The Hartree–Fock weight in 1,8-naphthalimide, from energy moments

1,8-Naphthalimide, C₁₂H₇NO₂, has the SMILES O=C1NC(=O)c2cccc3cccc1c23, whose order numbers its heavy atoms. It is held planar, with these (y, z) in Å and their images under y → −y: O1 (2.27, −2.84), C2 (1.26, −2.16), N3 (0, −2.77), C6 (−1.24, −0.68), C7 (−2.43, 0.02), C8 (−2.44, 1.43), C9 (−1.25, 2.13), C10 (0, 1.45), C15 (0, 0.02). Hydrogens lie on the outer bisectors, with N–H = 1.01 Å and C–H = 1.09 Å. Ĥ is the Coulomb Hamiltonian of 6 of its 16 valence π electrons (96 electrons in all are frozen) in 10 orbitals: π₆² π₇² π₈² of Hartree–Fock (RHF) in 6-31G, and the 7 virtual π combinations closest to the STO-3G space. Its rounded integrals define a finite-basis problem, not the continuum one. Energies are in mEh, with totals counted from E(RHF) = −662.473 Eh. The Fock levels are π₆ −415 (16% each on O1 and O5), π₇ −350 (21% on C10), π₈ −322 (18% each on C14 and C6), π₉ 88 (14% each on C11 and C9), π₁₀ 179 (31% on C15), π₁₁ 193 (12% each on C13 and C7), π₁₂ 233 (20% each on C2 and C4), π₁₃ 337 (16% each on C2 and C4), π₁₄ 359 (17% each on C13 and C7) and π₁₅ 489 (18% on C15). Percentages are uncertified weights of orbitals on atoms and, below, of vectors in excitations i → a of the RHF determinant (only the largest are listed).

ψ is the lowest of 2510 ¹A₁ states (in C₂v), with energy E₀. Bound w = |⟨Φ|ψ⟩|², for the RHF determinant Φ, from its Lanczos coefficients a_k (diagonal) and b_k, which encode its energy moments, and a sharp floor under the second level. Bounds are rounded outwards. Widths are taken from the printed bounds; other table entries, intermediate steps and diagnostics use unrounded values.

As exceptions, (V/D)², the share of the variance and the share of the slack come from the printed numbers.

The second ¹A₁ level (87% π₈ → π₉), rounded down, is β = 217. A verified Cholesky factorization of Ĥ − β plus a rank-one term proves that only ψ lies below it (this step needs the whole matrix, and is not timed below). So w is Φ's whole weight below 217. These are the heaviest excitations in ψ, each with the norm V and mean energy D of its part of ĤΦ, and the first-order weight (V/D)² (all uncertified):
excitation | coupling V | energy D | (V/D)² | weight in ψ
π₇ π₈ → π₉ π₁₀ | 65 | 646 | 0.010 | 0.0092
π₈² → π₉² | 41 | 490 | 0.0070 | 0.0061
π₇² → π₁₀² | 55 | 661 | 0.0069 | 0.0055
π₆ π₈ → π₉ π₁₁ | 47 | 782 | 0.0036 | 0.0050
π₆ π₇ → π₁₀ π₁₁ | 40 | 794 | 0.0025 | 0.0026

Their V² make up 34% of the variance, b₁² = 193.71². With a₁ = 0, Cantelli's inequality gives w ≥ 217²/(217² + 193.71²) ≈ 0.556. Next, a₂ = 962.50, so the Ritz values are 481.25 ∓ √(481.25² + 193.71²) = −37.52 and 1000.02. As E₀ is below the first, averaging (Ĥ − 1000.02)² in Φ gives w ≤ (193.71² + 1000.02²)/1037.54² ≈ 0.964 (Gauss). For the other side, the pivots of the Lanczos matrix minus β start from d₁ = −217, with d₂ = 962.50 − 217 + 193.71²/217 = 918.4. Closing the chain with a* = β + b₂²/d₂ = 217 + 392.25²/918.4 = 384.5 makes β an eigenvalue, with the levels −56.1, 217 and 1186.1 (Gauss–Radau) and the lowest eigenvector (1, −0.2894, 0.2577). No spectrum with these moments has less weight below β (Chebyshev–Markov–Stieltjes), so w ≥ 1/(1 + 0.2894² + 0.2577²) ≈ 0.869.

Repeating this for 9 steps (29 ms to find a_k and b_k), the lowest levels also enclose E₀ (Lehmann, Ritz). The last column uses the uncertified w = 0.94465:
k | a_k | b_k | d_k | a* | E₀ ≥ | E₀ ≤ | w ≥ | w ≤ | width/(1 − w)
1 | 0 | 194 | −217 | 44 | −173.0 | 0 | 0.556 | 1 | 8.0
2 | 963 | 392 | 918 | 385 | −56.1 | −37.5 | 0.869 | 0.964 | 1.7
3 | 1357 | 642 | 972 | 641 | −46.0 | −41.9 | 0.924 | 0.952 | 0.51
4 | 1703 | 746 | 1062 | 741 | −44.0 | −42.9 | 0.9388 | 0.9474 | 0.16
5 | 1972 | 940 | 1230 | 935 | −43.53 | −43.21 | 0.9428 | 0.9459 | 0.056
6 | 1985 | 903 | 1050 | 994 | −43.41 | −43.30 | 0.9440 | 0.9452 | 0.022
7 | 2090 | 952 | 1097 | 1044 | −43.372 | −43.336 | 0.94443 | 0.94490 | 0.0085
8 | 2098 | 1024 | 1054 | 1213 | −43.362 | −43.348 | 0.94457 | 0.94477 | 0.0036
9 | 2151 | 967 | 938 | 1215 | −43.3581 | −43.3532 | 0.944622 | 0.944703 | 0.0015

At k = 3, 74% of the slack is in the lower bound, whose spectrum puts 0.040 at 217. The true second level has 0.0013, and the heaviest excited levels have 0.0051 at 466 (30% π₇² → π₉²), 0.0018 at 535 (18% π₈² → π₁₀ π₁₁) and 0.0017 at 683 (8.7% π₈² → π₁₀ π₁₃), uncertified. Lowering β to 87 or 9 would leave w ≥ 0.868 or 0.618. Knowing E₀ = −43.36 would give Eckart's w ≥ 217/260.36 ≈ 0.833, and Gordon's w ≤ 1/(1 + (43.36/193.71)²) ≈ 0.953, and then [0.931, 0.947] at k = 2, [0.9419, 0.9453] at k = 3 and [0.94400, 0.94488] at k = 4.